Weighted clusters for a compass-type model on the NiAs net, K = (1, 1)

Spins 1/2 with Pauli matrices σ = (X, Y, Z) sit on the infinite NiAs net (octahedral and trigonal-prismatic sites). Its 3D cell has four sites (A1, A2, B1, B2), and B1(0,1,0) is B1 shifted by (0,1,0) cells. Each cell's twelve bonds form two symmetry classes:
class 1, K₁ = 1: x-bonds A1–B1(0,1,0), A1–B2, A2–B1(0,1,0), A2–B2(0,0,1); z-bonds A1–B1, A1–B2(0,−1,0), A2–B1, A2–B2(0,−1,1) (making sheets)
class 2, K₂ = 1: y-bonds A1–B1(−1,0,0), A1–B2(1,0,0), A2–B1(−1,0,0), A2–B2(1,0,1) (making chains)
H = Σ K σᵞᵢσᵞⱼ counts each bond once. Here γ is the bond's own axis. Bound the ground-state energy per site, e.

Bounds are rounded outwards (lower ones down, upper ones up). Gaps and percentages come from the printed numbers.

Let k₁, k₂ be the means of ⟨σᵞσᵞ⟩ over each class. Then e = 2k₁ + k₂. A symmetry that permutes the bonds' axes permutes X, Y and Z with them, by a rotation that includes time reversal if the permutation is odd. A site's half of its bonds splits by axis into anticommuting sums, with norms (1, 1, 1) at A1 and (1, 1, 1) at B1. Their squares add, so e ≥ −(1/2)√(1² + 1² + 1²) − (1/2)√(1² + 1² + 1²) ≥ −1.7321.

Any state bounds e from above. These repeat a unit along the given cell vectors, perhaps with commuting or disjoint gates on top, so that interval arithmetic can evaluate them on the infinite lattice.
optimized unit | repeated by | e ≤
four unentangled spins | (1,0,0) (0,1,0) (0,0,1) | −1 + 10⁻⁶
four spins with 12 commuting gates exp(−iθSᶻSᶻ), one a bond, in local axes | (1,0,0) (0,1,0) (0,0,1) | −1.2286
one 16-site cluster | (2,0,0) (0,1,1) (0,1,−1) | −1.1568
one 16-site cluster joined by four 4-site gates | (2,1,0) (0,1,1) (0,1,−1) | −1.2288

For Anderson's cluster bound, spread one cell's total couplings, 8 for k₁ and 4 for k₂, over the matching terms in a cluster, to make an operator W. Averaged over its symmetry copies, ⟨W⟩ = 4e in the ground state, so e ≥ λ/4 for its lowest eigenvalue λ. The weights can be tuned, and other terms added with weights that cancel over equivalent places, since neither changes that average. These are six of 49 clusters tried with tuned weights, each the best trade-off of bound and simplicity in its size range, except V, picked as a weaker contrast:
I, A1 with four of its six neighbours: A1, B1(−1,0,0), B1, B2, B2(1,0,0)
II, a class-2 bond with five of its ten neighbours: A1, B1(−1,0,0), B2(1,0,0), B2, B2(0,−1,0), A1(−1,0,0), A1(−1,−1,0)
III, a class-2 bond with seven of its ten neighbours: A1, B1(−1,0,0), B2(1,0,0), B2, B2(0,−1,0), A1(−1,0,0), A1(−1,−1,0), B1, B1(0,1,0)
IV, a class-2 bond with eight of its ten neighbours and one further site: A1, B1(−1,0,0), A2, B2(1,0,0), B1, B1(0,1,0), B2, B2(0,−1,0), A2(0,0,−1), A1(−1,0,0), A1(−1,−1,0)
V, B1 with four of its six neighbours and six further sites: B1, A1, A2, A1(0,−1,0), A2(0,−1,0), B2(0,−1,0), B2(0,−1,1), B1(0,1,0), B1(0,−1,0), B1(−1,0,0), B1(−1,−1,0)
VI, A1 with its six neighbours and six further sites: A1, B1(−1,0,0), B2(1,0,0), A2, A2(0,0,−1), B1, B2, B1(0,1,0), B2(0,−1,0), A1(1,0,0), A1(−1,0,0), A1(1,1,0), A1(−1,−1,0)

The table has certified lower bounds on e, with the number of free weights in brackets. The gap is from a row's best bound to the best trial state's energy, relative to that energy's magnitude, 1.2288.
cluster | sites | bonds by class | equal weights | tuned weights | added pair terms | added four-site terms | gap | seconds
I | 5 | 2+2 | −1.7321 | none free | −1.7321 (2) | none free | 41% | <0.1
II | 7 | 4+4 | −1.8000 | −1.6443 (3) | −1.6443 (10) | −1.6443 (18) | 34% | 0.3
III | 9 | 6+4 | −1.6721 | −1.6038 (4) | −1.5338 (24) | not run | 25% | 1
IV | 11 | 10+6 | −1.6461 | −1.5915 (8) | −1.4870 (44) | not run | 21% | 11
V | 11 | 12+4 | −1.6489 | −1.6413 (2) | −1.6383 (16) | not run | 33% | 2
VI | 13 | 12+8 | −1.6457 | −1.5759 (4) | −1.4783 (19) | not run | 20% | 21
On VI, tuned weights close 17% of the gap from −1.6457 and added pair terms 23%. The 9 sites of III beat the 11 of V by 0.1045.

Number the sites of VI from 1 to 13. Each row's terms share its weight evenly.
for | terms | equal weight | mean in a ground state of that W | tuned weight
k₁ | 1–6, 1–7, 1–8, 1–9 | 8/3 | −0.582 | 4.8
k₁ | 2–11, 2–13, 3–10, 3–12 | 8/3 | −0.625 | 2.8
k₁ | 4–6, 4–8, 5–7, 5–9 | 8/3 | −0.640 | 0.4
k₂ | 1–2, 1–3 | 1 | −0.263 | 2.6
k₂ | 2–4, 3–5 | 1 | −0.309 | 0.6
k₂ | 6–10, 7–11, 8–12, 9–13 | 2 | −0.543 | 0.8
Equal weights let k₂ be −0.543 on 6–10 but −0.263 on the equivalent 1–2. Tuning gives these two terms the weights 0.20 and 1.3, and both means become −0.362 in a mixture of the tuned W's lowest states. With these rounded weights, interval Cholesky factorization proves W ≥ −6.3049, so e ≥ −1.5763. The table's −1.5759 comes from a separate certificate, with the weights tuned to seven decimals.

That optimum still tells apart operators that the lattice makes equivalent. Added terms equalize the set below, the best of up to four tried, using one of the 15 further free weights.
added terms | mean beforehand | weight
X₆X₉, Z₇Z₈ | 0.000 | −0.8
X₇X₈, Z₆Z₉ | 0.879 | 0.8
The six earlier weights are now 5.7, 1.6, 0.7, 2.7, 0.5, 0.8. With this rounding, W ≥ −5.9138, so e ≥ −1.4785, a gain of 0.0978. The table's −1.4783 comes from a separate certificate, with all 19 free weights tuned to seven decimals.

The best lower bound is the table's entry for VI with added pair terms, whose certificate isn't printed. So −1.4783 ≤ e ≤ −1.2288, which is 0.2288 to 0.4783 below the unentangled state's −1. Diagonalizing 16 sites with periods (2,1,0) (0,2,0) (0,0,1) gives an uncertified −1.3667.
uncertified mean | optimum of cluster VI | best trial state | difference × coefficient in e
k₁ | −0.4853 | −0.4993 | −0.0280
k₂ | −0.5077 | −0.2303 | 0.2774
The last column adds up to 0.2494, which differs from cluster VI's gap of 0.2495 owing to rounding.

Retuning cluster IV, without added terms, at other values of K₂ gives these bounds, beside its uncertified means:
K₂ | e ≥ | k₁ | k₂
0.25 | −1.4237 | −0.70 | −0.08
0.5 | −1.4535 | −0.69 | −0.16
0.75 | −1.5076 | −0.65 | −0.27
1.25 | −1.7098 | −0.51 | −0.55
1.5 | −1.8628 | −0.43 | −0.67
2 | −2.2452 | −0.29 | −0.83
Used as a trial state at another K₂, the original ground state has energy e + (k₂)(K₂ − 1), which can't be below that row's bound. Since e ≤ −1.2288, K₂ = 0.25 gives k₂ ≤ (−1.4237 + 1.2288)/(−0.75) ≤ 0.260.